Handy–Bessis bounds for a linear rotor in the potential −15 cos θ − 8 cos³θ, with M = 3

A linear rigid rotor at an angle θ to a field has H = J² + V, with V = −15 cos θ − 8 cos³θ, in units of its rotational constant. Its angular momentum about the field is M = 3, and J is not truncated. Bound the lowest level of this sector, E₀.

Bounds, including derived ones, are rounded outwards (lower ones down, upper ones up). Widths and widening factors come from the printed numbers, and keep two significant digits.

Let z = cos θ, with a prime for d/dz. The lowest state has no node, so μₜ = ∫zᵗ Gψ dz, with G = (1 − z²)^(3/2), are the moments of a positive measure. For a test function Gh, (H − E)Gh = GR with
  R = (z² − 1)h″ + 8zh′ + (−8z³ − 15z + 12 − E)h.
At E = E₀, ∫GRψ dz = 0. Taking h = zᵗ gives
  −8μₜ₊₃ − 15μₜ₊₁ + [(t + 3)(t + 4) − E]μₜ − t(t − 1)μₜ₋₂ = 0
With μ₀ = 1, in terms of E, μ₁ and μ₂,
  μ₃ = 1.5 − 0.125E − 1.875μ₁
  μ₄ = 2.5μ₁ − 0.125Eμ₁ − 1.875μ₂
  μ₅ = (−196 + 15E + 225μ₁ + 240μ₂ − 8Eμ₂)/64
  μ₆ = (504 − 54E + E² − 978μ₁ + 30Eμ₁ + 225μ₂)/64

Their Hankel matrix must be positive, also when weighted by 1 − z². For instance,
  μ₂μ₄ − μ₃² = (−144 + 24E − E² + 360μ₁ − 30Eμ₁ − 225μ₁² + 160μ₁μ₂ − 8Eμ₁μ₂ − 120μ₂²)/64 ≥ 0
Where that fails, some h has R > 0, which the integral above forbids at E₀. At E = 7.9,
  h = z⁵ + z⁴ + 0.6z³ + 1.7z² + 1.44z + 0.85
  h′ = 5z⁴ + 4z³ + 1.8z² + 3.4z + 1.44
  h″ = 20z³ + 12z² + 3.6z + 3.4
  R = −8z⁸ − 8z⁷ − 19.8z⁶ + 35.5z⁵ + 27.58z⁴ − 31.84z³ + 3.97z² + 1.074z + 0.085
R is positive for −1 < z < 1, with minimum 0.041 at z ≈ −0.0707. As h > 0 too, the local energy E + R/h exceeds E, and E₀ > 7.9 (Barta).
At E = 8.206,
  h = z⁷ + 2z⁶ + 2.3z⁵ + 4.5z⁴ + 6.9z³ + 9.26z² + 9.68z + 4.89
  h′ = 7z⁶ + 12z⁵ + 11.5z⁴ + 18z³ + 20.7z² + 18.52z + 9.68
  h″ = 42z⁵ + 60z⁴ + 46z³ + 54z² + 41.4z + 18.52
  R = −8z¹⁰ − 16z⁹ − 33.4z⁸ + 35.794z⁷ + 73.888z⁶ − 36.8538z⁵ − 25.867z⁴ + 9.1586z³ + 2.61244z² − 0.58408z + 0.03266
R is positive for −1 < z < 1, with minimum 0.0060 at z ≈ 0.0867. Also h > 0, so E₀ > 8.206.
At E = 14,
  h = −z − 0.6
  h′ = −1
  h″ = 0
  R = 8z⁴ + 4.8z³ + 15z² + 3z + 1.2
R is positive for −1 < z < 1, with minimum 1.0 at z ≈ −0.104. Here h changes sign at z ≈ −0.600. Kept only where h < 0, so that hR < 0, the test function is a trial state of energy below E, so E₀ < 14.
At E = 8.3,
  h = −z⁵ − z⁴ − 1.5z³ − 2.1z² − 2.25z − 1.105
  h′ = −5z⁴ − 4z³ − 4.5z² − 4.2z − 2.25
  h″ = −20z³ − 12z² − 9z − 4.2
  R = 8z⁸ + 8z⁷ + 27z⁶ − 31.9z⁵ − 7.2z⁴ + 9.79z³ + 0.18z² − 0.75z + 0.1115
R is positive for −1 < z < 1, with minimum 0.027 at z ≈ 0.187. Here h changes sign at z ≈ −0.778, so E₀ < 8.3.
The table has the best bounds found as more moments are used, each with an exactly checked h. Diagonalization guides the search for E. The interval's width is relative to the first excitation energy in this sector, E₁ − E₀ ≈ 10.2.

moments up to | matrix size | E₀ | width | seconds
z⁴ | 3 | [−7.5, 12.1] | 1.9 | 0.02
z⁶ | 4 | [5.0, 8.9] | 0.38 | 0.02
z⁸ | 5 | [7.98, 8.29] | 0.030 | 0.03
z¹⁰ | 6 | [8.210, 8.2259] | 0.0016 | 0.03
z¹² | 7 | [8.22166, 8.22228] | 6.1×10⁻⁵ | 0.04
z¹⁴ | 8 | [8.222086, 8.222107] | 2.1×10⁻⁶ | 0.05
z¹⁶ | 9 | [8.2221001, 8.2221007] | 5.9×10⁻⁸ | 0.06

With moments up to z⁸: leaving out the matrix weighted by 1 − z² widens the interval to [−84.5, 8.29], by a factor of 300.

Perturbation theory about the free rotor multiplies its lowest state by 1 + h₁ + h₂ + …, with
  h₁ = (249z + 32z³)/120
  h₂ = (211451z² + 50124z⁴ + 2816z⁶)/102960
Its energy term vanishes at orders 3 and 5. Its partial sums, of the terms as rounded, compare with the best bounds on E₀ as follows.

order | energy term | sum | (sum − nearer bound)/(E₁ − E₀)
0 and 1 | 12 | 12.0000 | 0.37
2 | ≈ −4.1074 | 7.8926 | −0.032
4 | ≈ 0.4109 | 8.3035 | 0.0080
6 | ≈ −0.1099 | 8.1936 | −0.0028

Let E* be the lowest level for M = 4. With test functions (1 − z²)² h,
  R = (z² − 1)h″ + 10zh′ + (−8z³ − 15z + 20 − E)h
  −8μₜ₊₃ − 15μₜ₊₁ + [(t + 4)(t + 5) − E]μₜ − t(t − 1)μₜ₋₂ = 0
  μ₃ = 2.5 − 0.125E − 1.875μ₁
  μ₄ = 3.75μ₁ − 0.125Eμ₁ − 1.875μ₂
  μ₅ = (−316 + 15E + 225μ₁ + 336μ₂ − 8Eμ₂)/64
At E = 17.3,
  h = z⁵ + 2z⁴ + 2z³ + 3z² + 3.7z + 2.33
  h′ = 5z⁴ + 8z³ + 6z² + 6z + 3.7
  h″ = 20z³ + 24z² + 12z + 6
  R = −8z⁸ − 16z⁷ − 31z⁶ + 18.7z⁵ + 49.8z⁴ − 6.24z³ − 5.4z² + 0.04z + 0.291
R is positive for −1 < z < 1, with minimum 0.062 at z ≈ 0.276. Also h > 0, so E* > 17.3.
At E = 18,
  h = −z³ − z² − 1.5z − 0.86
  h′ = −3z² − 2z − 1.5
  h″ = −6z − 2
  R = 8z⁶ + 8z⁵ + 27z⁴ − 16.12z³ − 1.5z² + 0.9z + 0.28
R is positive for −1 < z < 1, with minimum 0.17 at z ≈ 0.384. Here h changes sign at z ≈ −0.672, so E* < 18.
Moments up to z¹⁶ put E* in [17.5039594, 17.5039596], and E* − E₀ in [9.2818587, 9.2818595].